A one-dimensional cluster A₃B₂ with contact forces

The real line holds three bosons A of mass 2 and two bosons B of mass 1. H = Σpᵢ²/2mᵢ + Σgᵢⱼδ(xᵢ − xⱼ) over ten pairs (ħ = 1), where g(AA) = −1, g(AB) = −4 and g(BB) = −2. Is A₃B₂ stable, and where is the bottom E of its spectrum?

Decimal bounds, including those on the margin of stability, are rounded outwards (lower ones down, upper ones up). Percentages come from the printed bounds.

A pair of reduced mass μ has the cusp exp(−κ|x|), with κ = −μg: κ(AA) = 1 × 1 = 1, κ(AB) = 4 × 2/3 = 8/3 and κ(BB) = 2 × 1/2 = 1. So A₂ is bound at −½ × 1 × 1 = −1/2, AB is bound at −½ × 8/3 × 4 = −16/3 and B₂ is bound at −½ × 1 × 2 = −1.

Hall–Post: the internal kinetic energy is the sum of the pairs' relative ones with weights (mᵢ + mⱼ)/8, and each weight divides that pair's energy. That gives E ≥ −3 × (1/2)/(1/2) − 6 × (16/3)/(3/8) − 1/(1/4) = −277/3 ≥ −92.3334.

Barta: E is at least the least Hψ/ψ of any positive ψ. The product ψ of the ten cusps cancels every δ, and decays in each gap at the rate a = Σκ of the pairs spanning it. With vᵢ = −∂ᵢ ln ψ/mᵢ, the six orderings up to reflection have
ordering | a | v | Hψ/ψ = −Σ½mv² | probability, rounded to sum to 1
AAABB | 22/3, 38/3, 16, 9 | −11/3, −8/3, −5/3, 7, 9 | −121/9 − 64/9 − 25/9 − 49/2 − 81/2 = −265/3 | 0.1311
AABAB | 22/3, 38/3, 11, 9 | −11/3, −8/3, 5/3, 1, 9 | −121/9 − 64/9 − 25/18 − 1 − 81/2 = −571/9 | 0.1908
AABBA | 22/3, 38/3, 11, 22/3 | −11/3, −8/3, 5/3, 11/3, 11/3 | −121/9 − 64/9 − 25/18 − 121/18 − 121/9 = −379/9 | 0.2341
ABAAB | 22/3, 11, 11, 9 | −11/3, −11/3, 0, 1, 9 | −121/9 − 121/18 − 1 − 81/2 = −185/3 | 0.2197
ABABA | 22/3, 11, 11, 22/3 | −11/3, −11/3, 0, 11/3, 11/3 | −121/9 − 121/18 − 121/18 − 121/9 = −121/3 | 0.1348
BAAAB | 9, 11, 11, 9 | −9, −1, 0, 1, 9 | −81/2 − 1 − 1 − 81/2 = −83 | 0.0895
The least value, in AAABB, proves E ≥ −265/3 ≥ −88.3334. The probabilities go as 1/Πa, halved for ABABA and BAAAB with no separate mirror image, and averaging with their unrounded values gives E ≤ −59.9583.

The v need not be a gradient. Squaring ∂ᵢ + mᵢvᵢ proves E ≥ −max Σ½mv² whenever the separation speeds of two neighbours, before and after their exchange, add up to at least −2g: 2 for AA, 8 for AB and 4 for BB. The optimum rounds to this, with v reversed and negated in mirror images.
ordering | v | Σ½mv²
AAABB | −3.23, −2.23, −1.23, 5.68, 7.68 | 62.5411
AABAB | −3.91, −2.91, 1.08, 2.17, 8.19 | 62.58635
AABBA | −4.26, −3.26, 1.27, 3.27, 5.25 | 62.4906
ABAAB | −4.6, −3.38, 0.63, 1.63, 8.07 | 62.48845
ABABA | −5.03, −3.47, 0, 3.47, 5.03 | 62.6427
BAAAB | −7.78, −1, 0, 1, 7.78 | 62.5284
In ABAAB, for instance, AB has 1.22 + 6.78 = 8 with BAAAB, BA has 4.01 + 3.99 = 8 with AABAB, AA has 2 × 1 = 2 and AB has 6.44 + 1.56 = 8 with ABABA. Hence E ≥ −62.6427.

For an upper bound, let the rate in a gap depend freely on the two groups that it separates: a = 8.5 for A–A₂B₂, 8.2 for B–A₃B, 13.3 for A₂–AB₂, 11.8 for AB–A₂B and 14.6 for B₂–A₃.
ordering | probability | v | Σ½mv² | contacts Σga
AAABB | 0.1607 | −4.25, −2.4, −0.65, 6.4, 8.2 | 78.35 | −8.5 − 13.3 − 58.4 − 16.4 = −96.6
AABAB | 0.1989 | −4.25, −2.4, 1.5, 1.8, 8.2 | 61.81 | −8.5 − 53.2 − 47.2 − 32.8 = −141.7
AABBA | 0.1919 | −4.25, −2.4, 1.5, 3.3, 4.25 | 48.46 | −8.5 − 53.2 − 23.6 − 34 = −119.3
ABAAB | 0.2242 | −4.25, −3.3, 0, 1.8, 8.2 | 60.37 | −34 − 47.2 − 11.8 − 32.8 = −125.8
ABABA | 0.1081 | −4.25, −3.3, 0, 3.3, 4.25 | 47.02 | −34 − 47.2 − 47.2 − 34 = −162.4
BAAAB | 0.1162 | −8.2, −1.8, 0, 1.8, 8.2 | 73.72 | −32.8 − 11.8 − 11.8 − 32.8 = −89.2
The unrounded entries give E ≤ −61.3608, and sums of 3, 8 and 24 such functions, with identical particles told apart and then symmetrized, give −61.5452, −61.7252 and −61.7804 (6.5 s).

Against E ≤ −61.7804, relative gaps are 49% for Hall–Post, 43% for Barta and 1.2% for the unrounded v, whose bound is −62.5380 (10 ms). Uncertified, the optimum's multipliers (and the trial state) give probability 0.222 (0.224) to ABAAB, 0.205 (0.205) to AABAB and 0.160 (0.179) to AABBA, the trial state's three likeliest orderings, while ⟨δ⟩ is 3.80 (3.97) for AA, 4.43 (4.35) for AB and 3.68 (3.62) for BB.

The same bound on the fragments gives thresholds of at least −35.1200 for A + A₂B₂, at least −26.6129 for B + A₃B, at least −19.4784 for AB + A₂B, at least −14.9876 for A₂ + AB₂ and −3 for B₂ + A₃. So A₃B₂ is stable, by at least 26.6604, or about 43% of |E|.